The order of the low levels of BeHeH⁵⁺ (line with spacings R and 2R, R = 1 bohr)

Two electrons move in the continuum around fixed nuclei: H, Be and He lie on a line in that order, with spacings R and 2R, where R = 1. In atomic units Ĥ = h₁ + h₂ + 1/r₁₂, with h = −∇²/2 − 1/r_H − 4/r_Be − 2/r_He. Energies omit the nuclear repulsion, 4/1 + 8/2 + 2/3 ≈ 8.667. The point group is C∞v, of whose rotations about the z axis only multiples of 45° are used to sort the states. Levels are numbered 1¹Σ⁺, 2¹Σ⁺, … in each sector. How much of their order can be proved?

Bounds are rounded outwards (lower ones down, upper ones up). Gaps come from the printed numbers.

The states of h below −1.57 are counted by the eigenvalues above 1 of its Birman–Schwinger kernel. Expanding that in 1518 Sturmians, with a bound on the rest, shows that eigenvalue number 19 is at most 0.963, so there are only 18: 8×σ + 4×π + δ. Gaussian orbitals |i⟩ approximate those, and 6×σ + 3×π + δ more allow for correlation. Bounds on their residuals prove h ≥ Σ eᵢ|i⟩⟨i| − 1.57(1 − P), where P projects on all 32. These are the main ones used below, with their radius about the centre of charge, their mean inverse distance from each kind of centre (which shows where they sit) and their e:

orbital | √⟨r²⟩ | ⟨1/r_H⟩ | ⟨1/r_Be⟩ | ⟨1/r_He⟩ | e
1σ | 0.616 | 1.01 | 4.00 | 0.50 | −10.006
2σ | 1.45 | 0.53 | 0.73 | 1.58 | −4.549
3σ | 1.55 | 1.51 | 1.12 | 0.58 | −4.086
1π | 1.28 | 0.76 | 1.10 | 0.48 | −3.671
4σ | 1.5 | 0.54 | 1.00 | 1.02 | −3.341
2π | 2.0 | 0.50 | 0.59 | 0.65 | −2.438
5σ | 2.2 | 0.61 | 0.61 | 0.53 | −2.268

Without repulsion a configuration has its bare energy, the sum of its e. A state with an electron outside P is only known to lie above −10.006 − 1.57 = −11.576, a ceiling on every bound from these orbitals. Bazley's projection restores part of the repulsion: by Cauchy–Schwarz, 1/r₁₂ is at least the operator that is (Q r₁₂ Q)⁻¹ on a set Q of configurations and 0 elsewhere, so that replacement lowers every level. Here Q holds all 1024 products, and the true Ĥ in the same space gives upper bounds (18 s). Each gap is relative to the level's distance below the one-electron ion at −10.003.

level | leading configuration (uncertified) | its bare energy | lower | upper | gap
1¹Σ⁺ | (1σ)² 98% | −10.006 − 10.006 = −20.012 | −17.856 | −17.651 | 2.7%
1³Σ⁺ | 1σ 2σ 94% | −10.006 − 4.549 = −14.555 | −13.937 | −13.929 | 0.20%
2¹Σ⁺ | 1σ 2σ 92% | −10.006 − 4.549 = −14.555 | −13.918 | −13.905 | 0.33%
2³Σ⁺ | 1σ 3σ 94% | −10.006 − 4.086 = −14.092 | −13.200 | −13.181 | 0.60%
3¹Σ⁺ | 1σ 3σ 91% | −10.006 − 4.086 = −14.092 | −13.064 | −13.012 | 1.7%
1³Π | 1σ 1π 96% | −10.006 − 3.671 = −13.677 | −12.771 | −12.752 | 0.69%
1¹Π | 1σ 1π 93% | −10.006 − 3.671 = −13.677 | −12.689 | −12.652 | 1.4%
3³Σ⁺ | 1σ 4σ 96% | −10.006 − 3.341 = −13.347 | −12.600 | −12.579 | 0.82%
4¹Σ⁺ | 1σ 4σ 91% | −10.006 − 3.341 = −13.347 | −12.494 | −12.438 | 2.3%
2³Π | 1σ 2π 97% | −10.006 − 2.438 = −12.444 | −11.906 | −11.878 | 1.5%
2¹Π | 1σ 2π 95% | −10.006 − 2.438 = −12.444 | −11.896 | −11.862 | 1.8%
4³Σ⁺ | 1σ 5σ 85% | −10.006 − 2.268 = −12.274 | −11.766 | −11.745 | 1.2%
5¹Σ⁺ | 1σ 5σ 82% | −10.006 − 2.268 = −12.274 | −11.754 | −11.727 | 1.6%

The same calculation puts every other level at −11.577 or above, so exactly 5·1 + 2·2 + 4·3 + 2·6 = 33 states lie lower, counting each level's spin and spatial degeneracy. The proved order is 1¹Σ⁺ < 1³Σ⁺ < 2¹Σ⁺ < 2³Σ⁺ < 3¹Σ⁺ < 1³Π < 1¹Π < 3³Σ⁺ < 4¹Σ⁺ < {2³Π, 2¹Π} < {4³Σ⁺, 5¹Σ⁺}, with overlapping enclosures in braces.

Separate Temple–Lehmann bounds with correlated Gaussians narrow 1¹Σ⁺ to [−17.6633377, −17.6632963], 1³Σ⁺ to [−13.930575, −13.930289] and 1³Π to [−12.756587, −12.755998].

Where one configuration makes up at least half of both a triplet and a singlet of the same symmetry, the best of these enclosures test Hund's rule. The means are those of the pure configuration in each spin:

configuration | levels | ⟨r₁₂⟩ | ⟨1/r₁₂⟩ | singlet − triplet | lower level
1σ 2σ | 1³Σ⁺, 2¹Σ⁺ | 1.72, 1.69 | 0.683, 0.742 | [0.012289, 0.025575] | triplet
1σ 3σ | 2³Σ⁺, 3¹Σ⁺ | 1.33, 1.26 | 0.909, 1.11 | [0.117, 0.188] | triplet
1σ 1π | 1³Π, 1¹Π | 1.22, 1.15 | 0.979, 1.15 | [0.066998, 0.104587] | triplet
1σ 4σ | 3³Σ⁺, 4¹Σ⁺ | 1.59, 1.56 | 0.778, 0.949 | [0.085, 0.162] | triplet
1σ 2π | 2³Π, 2¹Π | 2.04, 2.03 | 0.575, 0.591 | [−0.018, 0.044] | undecided
1σ 5σ | 4³Σ⁺, 5¹Σ⁺ | 2.14, 2.13 | 0.585, 0.610 | [−0.009, 0.039] | undecided